Certified correlations of the spin-½ Heisenberg chain of linear tetramers

Each cell n ∈ ℤ has spins aₙ, bₙ, cₙ and dₙ of length ½ (ħ = 1), and

H = Σₙ [aₙ·bₙ + cₙ·dₙ + 0.25 bₙ·cₙ + 2 dₙ·aₙ₊₁].

Bound the mean of O = cₙ·aₙ₊₁, averaged over n, in every ground state, and then other correlations.

Bounds, including those on probabilities, are rounded outwards (lower ones down, upper ones up). Widths and probabilities come from the printed bounds.

The spectrum of O runs from −0.75 to 0.25. A matrix-product state of bond dimension χ = 48 has energy at most U = −2.014 per cell. A ground state of H is a trial state for H + tΣₙO, so if that operator's energy is at least L(t), then t⟨O⟩ ≥ L(t) − U.

For t = 0.5, that operator is the sum of the translates of

K = a₂·b₂ + c₁·d₁ + 0.25 b₁·c₁ + 2 d₁·a₂ + 0.5 c₁·a₂.

The sectors of K begin at −1.9234 for total spin ½, −1.520 for 3/2 and 1.1875 for 5/2. So ⟨O⟩ ≥ (−1.924 + 2.014)/0.5 ≥ 0.180.

Averaged over translations, any state's density matrix on the consecutive sites a₁, b₁, c₁, d₁, a₂, b₂, c₂, d₂, a₃, b₃, c₃ (written a₁…c₃) has equal marginals on its first and last seven spins. Minimizing the energy over all such matrices, at round values of t picked with hindsight from the optimization below, gives:

t | L(t) | ⟨O⟩
−2 | −2.511 | ≤ 0.249
−1 | −2.263 | ≤ 0.249
−0.5 | −2.139 | ≤ 0.250
0.2 | −1.9686 | ≥ 0.227
0.5 | −1.899 | ≥ 0.230
1 | −1.814 | ≥ 0.200

With t optimized for each side (in places only coarsely), and shown rounded, the interval closes as follows. Each row rests on separate certificates, which are not printed. Widths are fractions of the operator's spectral range.

best cluster tried of each length, by L(0) | L(0) | best t found (lower, upper) | ⟨O⟩ | width | time
b₁…b₂ | −2.034 | 0.65, −15 | 0.184 to 0.25 | 6.6% | 0.2 s
b₁…c₂ | −2.033 | 0.72, −19 | 0.199 to 0.25 | 5.1% | 0.05 s
a₁…c₂ | −2.028 | 0.64, −14 | 0.206 to 0.25 | 4.4% | 0.06 s
a₁…d₂ | −2.028 | 0.64, −13 | 0.206 to 0.25 | 4.4% | 0.1 s
b₁…b₃ | −2.0177 | 0.42, −1.6 | 0.226 to 0.249 | 2.3% | 0.2 s
a₁…b₃ | −2.0171 | 0.40, −1.4 | 0.228 to 0.249 | 2.1% | 0.5 s
a₁…c₃ | −2.0166 | 0.39, −1.3 | 0.230 to 0.249 | 1.9% | 2 s

Without any U, a₁…c₃ allows −0.75 to 0.25; with U = −1.062 (χ = 1), −0.472 to 0.25; with U = −1.916 (χ = 2), 0.103 to 0.25; with U = −2.0125 (χ = 4), 0.227 to 0.249.

The same method bounds other means. The last two columns, from the density matrix that gives L(0) and from the trial state, are uncertified.

operator | spectral range | proved on a₁…c₃ | width | at L(0) | trial state
aₙ·bₙ | 1 | −0.509 to −0.432 | 7.7% | −0.473 | −0.481
bₙ·cₙ | 1 | −0.239 to −0.087 | 15% | −0.160 | −0.123
dₙ·aₙ₊₁ | 1 | −0.550 to −0.482 | 6.8% | −0.516 | −0.510
aₙ·cₙ | 1 | 0.039 to 0.106 | 6.7% | 0.073 | 0.060
cₙ·aₙ₊₁ | 1 | 0.230 to 0.249 | 1.9% | 0.242 | 0.244
aₙ·dₙ | 1 | −0.070 to −0.014 | 5.6% | −0.041 | −0.036
bₙ·aₙ₊₁ | 1 | −0.107 to −0.026 | 8.1% | −0.066 | −0.049
cₙ·bₙ₊₁ | 1 | −0.504 to −0.417 | 8.7% | −0.464 | −0.475
aₙ·aₙ₊₁ | 1 | 0.009 to 0.061 | 5.2% | 0.035 | 0.028

These averages over n have consequences. The spins aₙ and bₙ are entangled for at least some n, as −0.432 < −0.25, the limit for separable states, and form a singlet with mean probability 68.2 to 75.9%. The spins dₙ and aₙ₊₁ are entangled for at least some n, as −0.482 < −0.25, and form a singlet with mean probability 73.2 to 80.0%. The spins cₙ and bₙ₊₁ are entangled for at least some n, as −0.417 < −0.25, and form a singlet with mean probability 66.7 to 75.4%.